6 particles with the screened vortex repulsion K₀(2r) in a periodic 2D cell

6 identical classical particles lie in a periodic cell of area 6, which is a rhombus with cos γ = 1/4. They and their images interact by v(r) = K₀(2r). Enclose e₀, the least value of the energy per particle e.

Bounds, including those on the frustration, are rounded outwards (lower ones down, upper ones up). Gaps come from the printed bounds.

The edges are 2.489, 2.489, and the wave exp(2πik·x) with indices (n₁ n₂) has k² = q/11.619, where q = 2n₁² + 2n₂² − n₁n₂. Take Ewald's split v = s + w with s = ∫ exp(−τr²) exp(−1/τ) dτ/(2τ) over τ > π, and let a hat denote the Fourier transform. Then e = b + ½ Σ s(r) + ½ Σ m ŵ(k). The first sum is over a particle's partners and images, averaged over particles, and the second over k ≠ 0, with m = |Σ exp(2πik·x)|²/36. The constant is b = [ŵ(0) − w(0)]/2 = 0.3557349. Both sums are nonnegative, so e₀ ≥ 0.3557.

A Bravais lattice fits if its reciprocal basis has integer indices with determinant ±6. The best found are:
basis | q | first three r (partners) | ½ Σ s | ½ Σ m ŵ | e, at most
(1 −2) (2 2) | 12, 12 | 1.016 (4), 1.245 (2), 1.607 (2) | 0.007899 | 0.008512 | 0.372146
(1 2) (3 0) | 8, 18 | 0.83 (2), 1.245 (2), 1.312 (2) | 0.0161 | 0.0177 | 0.3896
(2 0) (1 3) | 8, 17 | 0.83 (2), 1.21 (2), 1.407 (2) | 0.01613 | 0.01775 | 0.3897
(1 −1) (3 3) | 5, 27 | 0.656 (2), 1.312 (2), 1.524 (2) | 0.05017 | 0.05667 | 0.4626
The best of 304 numerical descents is lower by 5.6×10⁻⁵. Its fractional coordinates are about (0 0), (0.25 0.25), (0.33 0.67), (0.59 0.92), (0.67 0.33), (0.92 0.59). A particle's nearest partners average 1 at 1.00, 2 at 1.02 and 2 at 1.10, and its verified energy gives e₀ ≤ 0.372090.

Following Delsarte and Yudin, move a function g(x) = Σ g_k cos(2πk·x)/6 from the first sum to the second. Both stay nonnegative if g lies below s summed over images and g_k ≥ −ŵ(k), and the bound rises by [g₀ − g(0)]/2. Linear programs find g, and Taylor bounds on boxes prove the inequality. Gaps are relative to the 0.0164 between b and the upper bound. Unused waves have g_k = 0, so their ½ Σ m ŵ is dropped, which is listed for the best trial on the same scale. The relaxed (dual) optimum can give an unused wave an impossible m ≤ −0.002, and the first with k² < 5.5 is named.
q up to | waves | lower bound | gap | dropped | violated | seconds
3 | 6 | 0.3608 | 69% | 52% | m(1 −1) = −0.49 | 0.06
5 | 8 | 0.36344 | 53% | 52% | m(2 1) = −0.029 | 0.05
12 | 22 | 0.371240 | 5.2% | 3.6% | m(3 2) = −0.0047 | 0.08
23 | 40 | 0.371962 | 0.78% | under 0.1% | – | 0.1
38 | 66 | 0.371973 | 0.71% | under 0.1% | – | 0.1
57 | 94 | 0.371974 | 0.71% | under 0.1% | – | 0.05
So 0.371974 ≤ e₀ ≤ 0.372090.

Some waves of the best certificate, with m averaged over those related by symmetry (uncertified; 0 means zero within the solvers' tolerance):
indices | number | q | k | ŵ | ŵ + g_k | m, relaxed | m, trial
(1 0) | 4 | 2 | 0.415 | 0.247 | 0.219 | 0 | 0
(1 1) | 2 | 3 | 0.508 | 0.143 | 0.113 | 0 | 0.00035
(1 −1) | 2 | 5 | 0.656 | 0.0563 | 0.0298 | 0 | 0
(2 0) | 4 | 8 | 0.830 | 0.0169 | 0 | 0.0024 | 0
(2 1) | 4 | 8 | 0.830 | 0.0169 | 0 | 0.0024 | 0
(2 −1) | 4 | 12 | 1.016 | 0.00398 | 0 | 0.47 | 0.49
(2 2) | 2 | 12 | 1.016 | 0.00398 | 0 | 0.99 | 0.999
(3 1) | 4 | 17 | 1.210 | 0.000746 | 0 | 0.00078 | 0
(3 0) | 4 | 18 | 1.245 | 0.000540 | 0 | 0.58 | 0.53
(2 −2) | 2 | 20 | 1.312 | 0.000285 | 0.00204 | 0 | 0
(3 2) | 4 | 20 | 1.312 | 0.000285 | 0.00093 | 0 | 0
Over all waves, and from unrounded values, the trial's ½ Σ (ŵ + g_k) m is 34% of the gap, with 34% from (1 1), and its pairs' s − g is the rest.

The infinite triangular crystal has e = 0.369938. This cell provably frustrates it, by between 0.00203 and 0.00216 per particle.